Shooting with a truncated series for a quadratic-plus-quartic potential in three dimensions

(a) A particle in three dimensions has H = −∇² + V with V = r⁴/2 + 4r² (ħ²/2m = 1). E₀ is its lowest energy with angular momentum ℓ = 1. Enclose E₀ with a few terms of a Taylor series.
(b) As in (a), with ℓ = 2.

(a) Writing ψ = rYf(r), with Y a spherical harmonic, makes f a radial function in 5 dimensions, with ∇²f = f″ + 4f′/r and weight r⁴.

Solve (H − E)Pφ = 0 by a series P = Σcₙrⁿ with c₀ = 1, and cut it off, leaving (H − E)Pφ = Rφ. If P > 0 and R ≥ 0, Barta's inequality gives E₀ ≥ E. If R ≤ 0 up to a first zero of P, then Pφ cut off there is a trial state, and E₀ ≤ E.

With E = 43/4 and φ = e^(−3r²/2), n(n + 3)cₙ = (6n − 31/4)cₙ₋₂ − 5cₙ₋₄ + (1/2)cₙ₋₆. So c₂ = (17/4)/10 = 17/40 and c₄ = (221/32 − 5)/28 = 61/896. Stopping there,
  P = 61r⁴/896 + 17r²/40 + 1 > 0
  R = 61r⁸/1792 − 573r⁶/4480 + 1069r⁴/3584 = (61/1792)r⁴(r² − 573/305)² + 139081r⁴/780800 ≥ 0
so E₀ ≥ 43/4 = 10.75.

With E = 56/5 and φ = e^(−5r²/4), n(n + 3)cₙ = (5n − 87/10)cₙ₋₂ − (9/4)cₙ₋₄ + (1/2)cₙ₋₆. So c₂ = (13/10)/10 = 13/100 and c₄ = (1469/1000 − 9/4)/28 = −781/28000. Stopping there,
  P(4) = 1 + 52/25 − 6248/875 < 0
  −R = 781r⁸/56000 − 14309r⁶/112000 + 108253r⁴/280000 = (781/56000)r⁴(r² − 5)² + 1311r⁶/112000 + 2657r⁴/70000 ≥ 0 up to r = 4
so E₀ ≤ 56/5 = 11.2.

So 10.75 ≤ E₀ ≤ 11.20, a gap of 4.1% of the height above the bottom of the well. Numerically (uncertified) E₀ ≈ 10.916. On the same scale the lower bound misses it by 1.5%, and the upper by 2.6%.

(b) Writing ψ = r²Yf(r), with Y a spherical harmonic, makes f a radial function in 7 dimensions, with ∇²f = f″ + 6f′/r and weight r⁶.

With E = 31/2 and φ = e^(−3r²/2), n(n + 5)cₙ = (6n − 13/2)cₙ₋₂ − 5cₙ₋₄ + (1/2)cₙ₋₆. So c₂ = (11/2)/14 = 11/28 and c₄ = (55/8 − 5)/36 = 5/96. Stopping there,
  P = 5r⁴/96 + 11r²/28 + 1 > 0
  R = 5r⁸/192 − 43r⁶/672 + 97r⁴/1344 = (5/192)r⁴(r² − 43/35)² + 773r⁴/23520 ≥ 0
so E₀ ≥ 31/2 = 15.5.

With E = 63/4 and φ = e^(−5r²/4), n(n + 5)cₙ = (5n − 33/4)cₙ₋₂ − (9/4)cₙ₋₄ + (1/2)cₙ₋₆. So c₂ = (7/4)/14 = 1/8, c₄ = (47/32 − 9/4)/36 = −25/1152 and c₆ = (−725/1536 − 9/32 + 1/2)/66 = −389/101376. Stopping there,
  P(3) = 1 + 9/8 − 225/128 − 31509/11264 < 0
  −R = 389r¹⁰/202752 + 899r⁸/405504 + 4259r⁶/405504 ≥ 0 up to r = 3
so E₀ ≤ 63/4 = 15.75.

So 15.500 ≤ E₀ ≤ 15.750, a gap of 1.6% of the height above the bottom of the well. Numerically (uncertified) E₀ ≈ 15.5892. On the same scale the lower bound misses it by 0.57%, and the upper by 1.0%.